Cluster expansion of a lattice gas on the sawtooth chain: how to share the energy among clusters

The infinite sawtooth chain has sites (0,0) of type A and (1,1) of type B, repeated with period (2,0), with metric R² = x² + y². Each site has an occupation n = 0 or 1, and H = Σ V nᵢnⱼ + Σ W nᵢnⱼnₖ − Σ μ nᵢ, counting each pair once, with couplings labelled by symmetry class. W₁ acts on every image of the right triangle (0,0), (2,0), (1,1) (1/2 per site). W₂ acts on every image of the right triangle (0,0), (−1,1), (1,1) (1/2 per site).

class | R² | example | pairs per site
1 | 2 | (0,0) to (1,1), A–B | 1
2 | 4 | (0,0) to (2,0), A–A | 1/2
3 | 10 | (0,0) to (3,1), A–B | 1

Bound the ground-state energy per site, E₀, for (V₁, V₂, V₃, W₁, W₂, μ) = (−6, 4, 2, 2, 1, 3), (12, 4, −2, 2, 3, 20) and (3, −3, 2, 2, −1, 9).

With spatial averages θ = ⟨n⟩, P = ⟨nᵢnⱼ⟩ and T = ⟨nᵢnⱼnₖ⟩, the energy per site is E = V₁P₁ + (1/2)V₂P₂ + V₃P₃ + (1/2)W₁T₁ + (1/2)W₂T₂ − (1/2)μθ_A − (1/2)μθ_B. If a cluster's energy ε averages to E over its symmetry images, then E₀ ≥ min ε. Equal shares divide each coefficient by the number of such terms in the cluster. Optimized shares, from a linear program, move weight between terms that are congruent under the lattice's symmetries. Consistent marginals also allow differences of congruent products that are not in H, which average to zero too. Every bound is checked exactly on all states. The clusters need not be nested, and a site's letter also stands for its value.

sites | cluster | terms in θ_A, θ_B, P₁, P₂, P₃, T₁, T₂ | states up to symmetry
5 | a (−2,0), b (0,0), c (2,0), d (−1,1), e (1,1) | 3, 2, 4, 2, 2, 2, 1 | 20
7 | a (−2,0), b (0,0), c (2,0), d (−3,1), e (−1,1), f (1,1), g (3,1) | 3, 4, 6, 2, 4, 2, 3 | 72
9 | a (−2,0), b (0,0), c (2,0), d (4,0), e (−3,1), f (−1,1), g (1,1), k (3,1), l (5,1) | 4, 5, 8, 3, 6, 3, 4 | 272
11 | a (−4,0), b (−2,0), c (0,0), d (2,0), e (4,0), f (−5,1), g (−3,1), k (−1,1), l (1,1), m (3,1), o (5,1) | 5, 6, 10, 4, 8, 4, 5 | 1056

The 5-site cluster can be checked by hand. The table below lists its states up to symmetry, with their sums of the terms in θ_A, θ_B, P₁, P₂, P₃, T₁, T₂, and their energies.
For (−6, 4, 2, 2, 1, 3), equal shares for (θ_A, θ_B, P₁, P₂, P₃, T₁, T₂) are (−1/2, −3/4, −3/2, 1, 1, 1/2, 1/2), which gives ε₁ ≥ −9/2. Adding −(1/4)(ad + ce) + (1/4)(bd + be), which averages to 0, gives ε₁′ ≥ −4.
For (12, 4, −2, 2, 3, 20), equal shares are (−10/3, −5, 3, 1, −1, 1/2, 3/2), which gives ε₂ ≥ −38/3. Adding (4/3)(ad + ce) − (4/3)(bd + be), which averages to 0, gives ε₂′ ≥ −10.
For (3, −3, 2, 2, −1, 9), equal shares are (−3/2, −9/4, 3/4, −3/4, 1, 1/2, −1/2), which gives ε₃ ≥ −6.

abcde | sums of its terms | 4ε₁ | 4ε₁′ | 6ε₂ | 6ε₂′ | 4ε₃
00000 | 0, 0, 0, 0, 0, 0, 0 | 0 | 0 | 0 | 0 | 0
00001 | 0, 1, 0, 0, 0, 0, 0 | −3 | −3 | −30 | −30 | −9
00011 | 0, 2, 0, 0, 0, 0, 0 | −6 | −6 | −60 | −60 | −18
00100 | 1, 0, 0, 0, 0, 0, 0 | −2 | −2 | −20 | −20 | −6
00101 | 1, 1, 1, 0, 0, 0, 0 | −11 | −12 | −32 | −24 | −12
00110 | 1, 1, 0, 0, 1, 0, 0 | −1 | −1 | −56 | −56 | −11
00111 | 1, 2, 1, 0, 1, 0, 0 | −10 | −11 | −68 | −60 | −17
01000 | 1, 0, 0, 0, 0, 0, 0 | −2 | −2 | −20 | −20 | −6
01001 | 1, 1, 1, 0, 0, 0, 0 | −11 | −10 | −32 | −40 | −12
01011 | 1, 2, 2, 0, 0, 0, 1 | −18 | −16 | −35 | −51 | −20
01100 | 2, 0, 0, 1, 0, 0, 0 | 0 | 0 | −34 | −34 | −15
01101 | 2, 1, 2, 1, 0, 1, 0 | −13 | −13 | −25 | −25 | −16
01110 | 2, 1, 1, 1, 1, 0, 0 | −5 | −4 | −52 | −60 | −17
01111 | 2, 2, 3, 1, 1, 1, 1 | −16 | −15 | −34 | −42 | −20
10100 | 2, 0, 0, 0, 0, 0, 0 | −4 | −4 | −40 | −40 | −12
10101 | 2, 1, 1, 0, 1, 0, 0 | −9 | −10 | −58 | −50 | −14
10111 | 2, 2, 2, 0, 2, 0, 0 | −14 | −16 | −76 | −60 | −16
11100 | 3, 0, 0, 2, 0, 0, 0 | 2 | 2 | −48 | −48 | −24
11101 | 3, 1, 2, 2, 1, 1, 0 | −7 | −7 | −45 | −45 | −21
11111 | 3, 2, 4, 2, 2, 2, 1 | −14 | −14 | −33 | −33 | −20

For (−6, 4, 2, 2, 1, 3), take vacancies only where x ≡ 0 mod 4 (4-site cell). Its moments (θ_A, θ_B, P₁, P₂, P₃, T₁, T₂) are (1/2, 1, 1/2, 0, 1/2, 0, 1/2), so E₀ ≤ −4. The table gives a lowest state of each cluster under equal shares, and its lower bounds. Gaps, in brackets, are relative to the ordering energy (a uniformly random configuration’s energy minus this one’s), −29/16 + 4 = 35/16. Consistent marginals gain nothing over optimized shares on these clusters.

sites | lowest state | equal | optimized
5 | 01011 | −9/2 (23%) | −4
7 | 1011111 | −31/6 (53%) | −4
9 | 100111011 | −47/10 (32%) | −4
11 | 10101111111 | −47/10 (32%) | −4

So E₀ = −4. On 5 sites equal shares pick 01011, which, averaged over the cluster's symmetries, gives ⟨bd⟩ = 1 but ⟨ad⟩ = 0, although these are congruent.

For (12, 4, −2, 2, 3, 20), take vacancies on type A and particles on type B. Its moments are (0, 1, 0, 0, 0, 0, 0), so E₀ ≤ −10. Gaps, in brackets, are relative to the ordering energy, −107/16 + 10 = 53/16. Consistent marginals gain nothing over optimized shares on these clusters.

sites | lowest state | equal | optimized
5 | 10111 | −38/3 (81%) | −10
7 | 0111101 | −32/3 (20%) | −10
9 | 011011011 | −32/3 (20%) | −10
11 | 00110111011 | −313/30 (13%) | −10

So E₀ = −10.

For (3, −3, 2, 2, −1, 9), take particles on type A and vacancies on type B. Its moments are (1, 0, 0, 1, 0, 0, 0), so E₀ ≤ −6. Gaps, in brackets, are relative to the ordering energy, −57/16 + 6 = 39/16. Consistent marginals gain nothing over optimized shares on these clusters. An entry “same” repeats the bound to its left.

sites | lowest state | equal | optimized
5 | 11100 | −6 | same
7 | 1111001 | −25/4 (10%) | −6
9 | 111110001 | −383/60 (16%) | −6
11 | 11111100001 | −32/5 (16%) | −6

So E₀ = −6. On 7 sites equal shares pick 1111001, which gives ⟨be⟩ = 0 but ⟨ad⟩ = 1.

The linear programs for the two largest clusters took 0.1 s on 9 sites and 0.7 s on 11 sites.